The saturation field of the spin-2 Heisenberg J₁–J₂ chain with biquadratic exchange

Each site n ∈ ℤ has a spin Sₙ of length 2 (ħ = 1), and

H = H₀ − h Sᶻ_total, with H₀ = Σₙ [Sₙ·Sₙ₊₁ + 2 Sₙ·Sₙ₊₂ − 0.2 (Sₙ·Sₙ₊₁)² − 0.4 (Sₙ·Sₙ₊₂)²].

Bracket h_sat, the least h at which the polarized state is a ground state.

Bounds, and their ratios to the one-magnon threshold h₁, are rounded outwards (lower ones down, upper ones up). Those ratios and the excesses come from the printed numbers.

The polarized state has ⟨H₀⟩ = 4 + 2 × 4 − 0.2 × 16 − 0.4 × 16 = 2.4 per site. A magnon (one spin lowered by a step) of momentum k costs h + T(k), with T(k) = −2.4 + 0.8 cos k + 1.6 cos 2k.

With u = cos k, h + T = h + 3.2u² + 0.8u − 4. This is h at k = 0 and h − 1.6 at k = π. Over all k, the largest root in h occurs at cos k = −1/8. Below it a magnon lowers the energy, so h_sat ≥ h₁ = 4.05, where h + T = 3.2(u + 0.125)².

N magnons that change H₀ by E prove h_sat ≥ −E/N. A site named twice is lowered twice. On Bloch sums of the magnon pairs S₁S₁, S₁S₂, S₁S₃ and S₁S₅ with momentum 0, H₀ changes by [[−19.2, 1.6√6, 3.2√6, 0], [1.6√6, −4.8, 0.8, 0], [3.2√6, 0.8, −8, 1.6], [0, 0, 1.6, −4.8]], with lowest level at most −23.7805, so h_sat ≥ 11.8902, above h₁. Each row below limits the span from the first magnon to the last, in sites, which cramps the larger N.

N | greatest span | states | momentum | mean span | h_sat ≥ | above h₁?
2 | 48 | 49 | 0 | 0.4 | 11.8994 | yes
3 | 24 | 325 | 0.52π | 1.0 | 13.9634 | yes
4 | 12 | 455 | 0 | 0.9 | 15.7342 | yes
5 | 8 | 494 | 0.52π | 3.8 | 14.0153 | yes
6 | 6 | 449 | 0 | 3.8 | 14.2278 | yes

The four magnons favour S₁S₁S₁S₁ (60%), S₁S₁S₁S₃ (11%) and S₁S₃S₃S₃ (11%), with the rest spread over other configurations.

From above, H is the sum of the translates of

K = (1/2) (S₁·S₂ + S₂·S₃) + 2 S₁·S₃ − (1/10) [(S₁·S₂)² + (S₂·S₃)²] − (2/5) (S₁·S₃)² − h[(1/3) (Sᶻ₁ + Sᶻ₂ + Sᶻ₃)],

whose polarized state lies below all its states with 1, 2, 3 and 4 magnons beyond h ≈ 5.400, 18.056, 23.400 and 23.5743 respectively (no larger number needs more than the highest of these), so h_sat ≤ 23.575. Longer runs of sites, and added terms that cancel between translates, give these upper bounds:

cluster | equal shares | best terms added | excess over 15.7342 | time
S₁S₂S₃ | 23.575 | 17.868 | 14% | 0.1 s
S₁…S₄ | 18.324 | 17.583 | 12% | 0.7 s

So 15.7342 ≤ h_sat ≤ 17.583, which is 3.8 to 4.4 times h₁. The lower bound comes from the row with N = 4 and greatest span 12, and the upper from the row S₁…S₄, by separate certificates that are not printed.

With coupling g on (Sₙ·Sₙ₊₂)², and 2, 3 and 4 magnons kept within spans of only 32, 16 and 10 sites, which can understate or hide their binding:

g | h₁ | reached at | from 2 to 4 magnons | best upper bound on S₁S₂S₃
−0.2 | 125/12 | cos k = −1/24 | 15.0382 (N = 4) | 16.3526
−0.6 | 1.6 | k = π | 16.6525 (N = 4) | 19.6404
−0.8 | 1.6 | k = π | 17.6365 (N = 4) | 21.5282
−1.2 | 1.6 | k = π | 19.6808 (N = 4) | 25.4180
−1.6 | 1.6 | k = π | 21.7683 (N = 4) | 29.3634